Density-matrix bounds for sulfur dioxide (SO₂) as the S–O1 bond stretches, (8e, 7o)

The model geometry is C2v, with these bond lengths in Å: each S–O 1.45. Angle: O1–S–O2 119°. From there S–O1 is set to r = 1.45, 1.7, 2.1, 2.5, 2.9 and 3.6 Å, the pieces moving rigidly. At each point H is the Coulomb Hamiltonian of 8 electrons in the 7 natural orbitals of a ¹A′ CASSCF/def2-SVP solution, with 12 inner orbitals (11 a′, 1 a″) kept full. This finite model is defined by its integrals in double precision, and its lower bounds say nothing about the continuum.

Orbitals at 1.45 Å (Cs labels; main atomic weights):
1 (a′): σ(S–O); O 2p 57%, S 3p 37%
2 (a″): π(S–O); S 3p 50%, O 2p 49%
3 (a′): σ(S–O); O 2p 83%, S 3p 13%
4 (a″): nonbonding π; O 2p 97%
5 (a″): π*(S–O); O 2p 49%, S 3p 48%
6 (a′): σ*(S–O); S 3p 35%, O 2p 32%
7 (a′): σ*(S–O); S 3p 39%, O 2p 18%, non-valence 33%

E(r) is H's lowest singlet eigenvalue, in millihartree (mEh) from −546.916 hartree. The correlation energy will mean its depth below the restricted Hartree–Fock solution of H that is reached from Φ, the closed-shell determinant of these orbitals with most weight in that state. How do the lower bounds hold up along this path, and do MP2 or coupled cluster fall below them?

Energy bounds are rounded outwards (lower ones down, upper ones up), and MP2, CCSD and CCSD(T) energies towards E. The bounds' gaps, and the percentages that follow, come from the printed numbers.

⟨H⟩ is linear in the one- and two-electron density matrices (the moments), so its minimum under conditions that every state obeys is a lower bound, here certified in interval arithmetic. The minimizing moments are called the optimum. With annihilators a, occupations n = a†a and their total N, ⟨B†B⟩ ≥ 0 for any linear combination B of monomials aa (D), a†a† (Q) or a†a (G). For aaa (T1) or a†aa (T2), the three-electron terms cancel in ⟨B†B + BB†⟩ ≥ 0. The moments are spin-invariant, and obey the sum rules ⟨X(N − 8)⟩ = ⟨XS_z⟩ = 0 for X = 1 or a†a.

Full CI gives the trial state Ψ (¹A′), which is numerically exact, so the gaps below are the lower bounds' own slack.
r | natural occupations | weight of Φ | correlation energy | E ≤
1.45 Å | 1.98 1.98 1.97 1.93 0.09 0.04 0.01 | 0.93 | 114 | −117.872
1.7 Å | 1.97 1.97 1.94 1.85 0.18 0.07 0.02 | 0.87 | 154 | −82.854
2.1 Å | 1.97 1.97 1.80 1.55 0.47 0.22 0.01 | 0.68 | 202 | −10.12
2.5 Å | 1.97 1.96 1.49 1.21 0.82 0.53 0.01 | 0.42 | 224 | 15.08
2.9 Å | 1.97 1.96 1.26 1.08 0.95 0.77 0.01 | 0.26 | 218 | 19.969
3.6 Å | 1.97 1.96 1.08 1.03 1.00 0.95 0.01 | 0.07 | 217 | 21.606

Lower bounds, with each gap as a share of the correlation energy:
r | DQ | DQG | DQG+T1 | DQG+T1+T2
1.45 Å | −418 (263%) | −125.35 (6.6%) | −121.25 (3.0%) | −118.377 (0.44%)
1.7 Å | −516 (281%) | −94.34 (7.5%) | −89.17 (4.1%) | −84.286 (0.93%)
2.1 Å | −742 (362%) | −27.52 (8.6%) | −21.21 (5.5%) | −13.67 (1.8%)
2.5 Å | −827 (376%) | 1.67 (6.0%) | 6.68 (3.8%) | 11.95 (1.4%)
2.9 Å | −863 (405%) | 10.60 (4.3%) | 14.95 (2.3%) | 18.441 (0.70%)
3.6 Å | −904 (427%) | 15.01 (3.0%) | 18.09 (1.6%) | 20.925 (0.31%)
mean seconds | 0.1 | 0.2 | 0.4 | 2.3

Next is the DQG optimum, uncertified. An eigenvalue is the least value of a condition's mean square over B with coefficients of norm 1 (– if above −10⁻⁵).
r | DQG gap | largest difference from Ψ's occupations | T1 eigenvalue | T2 eigenvalue | gap closed by T1
1.45 Å | 7.478 | 0.010 | −0.0050 | −0.0068 | 55%
1.7 Å | 11.486 | 0.015 | −0.012 | −0.018 | 45%
2.1 Å | 17.40 | 0.037 | −0.030 | −0.049 | 36%
2.5 Å | 13.41 | 0.038 | −0.053 | −0.090 | 37%
2.9 Å | 9.369 | 0.061 | −0.075 | −0.13 | 46%
3.6 Å | 6.596 | 0.035 | −0.050 | −0.090 | 47%

At 1.45 Å, Ψ has the leading weights |2222000⟩ 0.929, |2220200⟩ 0.026, |2211110⟩ 0.014 (digits are occupations of that point's natural orbitals, in order). The DQG optimum violates T2, for example on orbitals 2 [π(S–O)], 4 [nonbonding π] and 5 [π*(S–O)]. Take B₁ = a†₄↓a₄↑a₂↑ and B₂ = a†₂↓a₅↑a₂↑ (braces are anticommutators).
rounded mean of | Ψ | DQG
{B₁†, B₁} = n₂↑n₄↑(1−n₄↓) + (1−n₂↑)(1−n₄↑)n₄↓ = n₄↓ + n₂↑n₄↑ − n₂↑n₄↓ − n₄↑n₄↓ | 0.0087 | 0.0067
{B₂†, B₂} = n₂↑(1−n₂↓)n₅↑ + (1−n₂↑)n₂↓(1−n₅↑) | 0.0012 | 0.0004
{B₁†, B₂} = −[n₂↑ + (1−n₂↑)]a†₂↓a†₄↑a₅↑a₄↓ = −a†₂↓a†₄↑a₅↑a₄↓ | 0.0024 | 0.0035
In the last column the cross term's size exceeds the Cauchy–Schwarz limit √(0.0067×0.0004) = 0.0016. For B = B₁ − 2B₂, ⟨B†B + BB†⟩ = 0.0067 + 4×0.0004 − 4×0.0035 = −0.0057, against 0.0039 in Ψ. Alone, this 2×2 block gives E ≥ −125.25, closing 1.3% of the gap.

That optimum also violates T1, for example on orbitals 2 [π(S–O)], 4 [nonbonding π] and 5 [π*(S–O)]. Take B₁ = a₄↓a₄↑a₂↑ and B₂ = a₅↓a₅↑a₂↑.
rounded mean of | Ψ | DQG
{B₁†, B₁} = n₂↑n₄↑n₄↓ + (1−n₂↑)(1−n₄↑)(1−n₄↓) = 1 − n₂↑ − n₄↑ − n₄↓ + n₂↑n₄↑ + n₂↑n₄↓ + n₄↑n₄↓ | 0.9442 | 0.9424
{B₂†, B₂} = n₂↑n₅↑n₅↓ + (1−n₂↑)(1−n₅↑)(1−n₅↓) | 0.0284 | 0.0296
{B₁†, B₂} = [n₂↑ + (1−n₂↑)]a†₄↑a†₄↓a₅↓a₅↑ = a†₄↑a†₄↓a₅↓a₅↑ | −0.1585 | −0.1706
In the last column the cross term's size exceeds the Cauchy–Schwarz limit √(0.9424×0.0296) = 0.1670. For B = B₁ + 5B₂, ⟨B†B + BB†⟩ = 0.9424 + 25×0.0296 − 10×0.1706 = −0.0236, against 0.0692 in Ψ. Alone, this 2×2 block gains next to nothing.

At 2.1 Å, where the DQG gap is largest in mEh, Ψ has the leading weights |2222000⟩ 0.684, |2220200⟩ 0.164, |2211110⟩ 0.047. The DQG optimum violates T2, for example on orbitals 3 [σ(S–O1)], 4 [mixed π] and 6 [σ*(S–O1)]. Take B₁ = a†₆↓a₆↑a₃↑ and B₂ = a†₄↓a₄↑a₃↑.
rounded mean of | Ψ | DQG
{B₁†, B₁} = n₃↑n₆↑(1−n₆↓) + (1−n₃↑)(1−n₆↑)n₆↓ = n₆↓ + n₃↑n₆↑ − n₃↑n₆↓ − n₆↑n₆↓ | 0.027 | 0.009
{B₂†, B₂} = n₃↑n₄↑(1−n₄↓) + (1−n₃↑)(1−n₄↑)n₄↓ | 0.006 | −0.001
{B₁†, B₂} = [n₃↑ + (1−n₃↑)]a†₄↓a†₆↑a₆↓a₄↑ = a†₄↓a†₆↑a₆↓a₄↑ | 0.005 | 0.018
The last column's −0.001 for B₂ is already impossible, and the cross term makes it worse. For B = B₁ − B₂, ⟨B†B + BB†⟩ = 0.009 − 0.001 − 2×0.018 = −0.028, against 0.023 in Ψ. Alone, this 2×2 block gives E ≥ −26.99, closing 3.0% of the gap.

That optimum also violates T1, for example on orbitals 4 [mixed π], 5 [π*(S–O)] and 6 [σ*(S–O1)]. Take B₁ = a₆↓a₅↑a₄↑ and B₂ = a₆↑a₅↑a₄↓.
rounded mean of | Ψ | DQG
{B₁†, B₁} = n₄↑n₅↑n₆↓ + (1−n₄↑)(1−n₅↑)(1−n₆↓) = 1 − n₄↑ − n₅↑ − n₆↓ + n₄↑n₅↑ + n₄↑n₆↓ + n₅↑n₆↓ | 0.022 | 0.010
{B₂†, B₂} = n₄↓n₅↑n₆↑ + (1−n₄↓)(1−n₅↑)(1−n₆↑) | 0.007 | 0.000
{B₁†, B₂} = [n₅↑ + (1−n₅↑)]a†₄↑a†₆↓a₆↑a₄↓ = a†₄↑a†₆↓a₆↑a₄↓ | 0.005 | 0.018
In the last column B₂ has a mean square of about zero, which by Cauchy–Schwarz leaves no room for such a cross term. For B = B₁ − B₂, ⟨B†B + BB†⟩ = 0.010 + 0.000 − 2×0.018 = −0.026, against 0.019 in Ψ. Alone, this 2×2 block gives E ≥ −27.11, closing 2.4% of the gap.

At 3.6 Å, Ψ has the leading weights |2211110⟩ 0.254, |2221100⟩ 0.240, |2201120⟩ 0.200. The DQG optimum violates T2, for example on orbitals 3 [σ(S–O1)], 4 [mixed π], 5 [O1 2pπ] and 6 [σ*(S–O1)]. Take B₁ = a†₆↓a₅↓a₄↑ and B₂ = a†₃↑a₅↑a₄↑.
rounded mean of | Ψ | DQG
{B₁†, B₁} = n₄↑n₅↓(1−n₆↓) + (1−n₄↑)(1−n₅↓)n₆↓ = n₆↓ + n₄↑n₅↓ − n₄↑n₆↓ − n₅↓n₆↓ | 0.237 | 0.282
{B₂†, B₂} = (1−n₃↑)n₄↑n₅↑ + n₃↑(1−n₄↑)(1−n₅↑) | 0.162 | 0.029
{B₁†, B₂} = [n₄↑ + (1−n₄↑)]a†₃↑a†₅↓a₆↓a₅↑ = a†₃↑a†₅↓a₆↓a₅↑ | 0.189 | 0.133
In the last column the cross term's size exceeds the Cauchy–Schwarz limit √(0.282×0.029) = 0.090. For B = B₁ − 2B₂, ⟨B†B + BB†⟩ = 0.282 + 4×0.029 − 4×0.133 = −0.134, against 0.129 in Ψ. Alone, this 2×2 block gains next to nothing.

MP2, CCSD (iterated from the CISD amplitudes) and CCSD(T) are floating-point values for the same H, on the restricted Hartree–Fock solution that Φ relaxes to. A value below a lower bound is marked with the first rung that shows it. A – means that the method was not run, the reference being too poor, or did not converge. Unmarked values lie above E.
r | HOMO–LUMO gap (hartree) | MP2 | CCSD | CCSD(T)
1.45 Å | 0.62 | −100.2 | −113.6 | −116.98
1.7 Å | 0.48 | −59.8 | −73.5 | −80.96
2.1 Å | 0.38 | 117.3 | 15.7 | −39.7 < DQG
2.5 Å | 0.34 | 212.6 | – | –
2.9 Å | 0.36 | 212.8 | – | –
3.6 Å | 0.35 | 213.4 | – | –
CCSD(T) is below this H's exact energy at 2.1 Å, by at least −13.67 − (−39.7) = 26.03 mEh (13% of the correlation energy).

One point's lower bound and another's upper bound enclose E(3.6 Å) − E(1.45 Å), which the trial energies put at 139.478.
conditions | at least | at most | width over that
DQG | 15.01 − (−117.872) = 132.882 | 21.606 − (−125.35) = 146.956 | 10%
DQG+T1 | 18.09 − (−117.872) = 135.962 | 21.606 − (−121.25) = 142.856 | 4.9%
DQG+T1+T2 | 20.925 − (−117.872) = 138.797 | 21.606 − (−118.377) = 139.983 | 0.85%
DQG proves that 1.45 Å is the lowest of these points in this orbital space, whereas DQ cannot rule out 1.7 Å, 2.1 Å, 2.5 Å, 2.9 Å or 3.6 Å.